A lower bound worked in full for mercaptosilylene (HSiSH), (4e, 3o)

The model geometry is planar Cs, with these bond lengths in Å: Si–S 2.13; Si–H1 1.53; S–H2 1.35. Angles: H1–Si–S 89°, H2–S–Si 98°. Dihedral: H1–Si–S–H2 180°. H is the Coulomb Hamiltonian of 4 electrons in the 3 natural orbitals of a ¹A′ CASSCF/cc-pVDZ solution, with 14 inner orbitals (12 a′, 2 a″) kept full.

Orbitals (Cs labels; main atomic weights):
1 (a″): S 3pπ
2 (a′): on Si; Si 3s 61%, Si 3p 37%
3 (a″): Si 3pπ

With E_pq = Σ_σ a†_pσ a_qσ, and leaving out the constant energy of the nuclei and inner orbitals, H = Σ h_pq E_pq + ½ Σ (pq|rs)(E_pq E_rs − δ_qr E_ps). The integrals below, rounded to whole millihartrees (mEh), define this finite model, whose lower bounds say nothing about the continuum. Those not related to them by permutation symmetry are zero.
h₁₁ = −1246, h₂₂ = −1254, h₃₃ = −1018, h₁₃ = −18
(11|11) = 427, (22|22) = 435, (33|33) = 428, (11|22) = 212, (11|33) = 229, (22|33) = 410
(12|12) = 4, (13|13) = 22, (23|23) = 97
(11|13) = −45, (12|23) = 16, (13|22) = 39, (13|33) = 41

Enclose its lowest singlet energy E by a trial state and a certificate short enough to check.

Energy bounds are rounded outwards (lower ones down, upper ones up), and floors on eigenvalues are rounded down. Gaps come from the printed energies.

The determinant Φ with occupations |220⟩ has E₀ = 2h₁₁ + 2h₂₂ + (11|11) + (22|22) + 4(11|22) − 2(12|12) = −3298. These orthogonal functions have its spin:
E₃₂²Φ/2, with coupling to Φ (23|23) = 97, lies −2h₂₂ + 2h₃₃ − (22|22) + (33|33) − 4(11|22) + 4(11|33) + 2(12|12) − 2(13|13) = 497 above it
E₃₁²Φ/2, with coupling to Φ (13|13) = 22, lies −2h₁₁ + 2h₃₃ − (11|11) + (33|33) − 4(11|22) + 4(22|33) + 2(12|12) − 2(23|23) = 1063 above it
On Φ and these, H − E₀ has the lower triangle [0; 97, 497; 22, 4, 1063]. The coefficients 1, −0.19, −0.02 give E ≤ −3298 − 19.3427/1.0365 ≤ −3316.66. Full CI, which is numerically exact, gives E ≤ −3316.664, so the correlation energy E₀ − E is 18.664 mEh.

On 4 electrons, H is a sum over pairs of K = (h + h′)/3 + v, where h and h′ act on the pair's two electrons and v is their repulsion. A singlet has on average 3 singlet and 3 triplet pairs. Each costs at least K's lowest eigenvalue for its spin (the D condition). The normalized pair 11 has 2×(−1246)/3 + 427 = −403.7, and 12 has (−1246 − 1254)/3 + 212 ± 4. Here are K's blocks, as rounded lower triangles, each with a floor on its eigenvalues that was proved by exact elimination.
Singlet 11, 13, 22, 33: [−403.7; −72.1, −503.7; 4.0, 22.6, −401.0; 22.0, 49.5, 97.0, −250.7] ≥ −551.4
Singlet 12, 23: [−617.3; 49.0, −250.3] ≥ −623.8
Triplet 12, 23: [−625.3; −17.0, −444.3] ≥ −627.0
Triplet 13: at least −547.7
So E ≥ −3×623.8 − 3×627.0 = −3752.4, a gap of 2335% of the correlation energy.

Holes give the Q condition. The full shell has the Fock elements F₁₁ = −1246 + 427 + 2×212 − 4 + 2×229 − 22 = 37, F₂₂ = −1254 + 435 + 2×212 − 4 + 2×410 − 97 = 324, F₃₃ = −1018 + 428 + 2×229 − 22 + 2×410 − 97 = 569 and F₁₃ = 40, and the energy tr(h + F) = −2588. Its 2 holes have −F for h and the same repulsion, and form one singlet pair.
Singlet 11, 13, 22, 33: [353.00; −120.21, −355.00; 4.00, 22.63, −213.00; 22.00, 1.41, 97.00, −710.00] ≥ −728.67
Singlet 12, 23: [−145.00; 15.00, −386.00] ≥ −386.94
So E ≥ −2588 − 728.67 = −3316.67, which is exact but for rounding, since any state of one pair is allowed.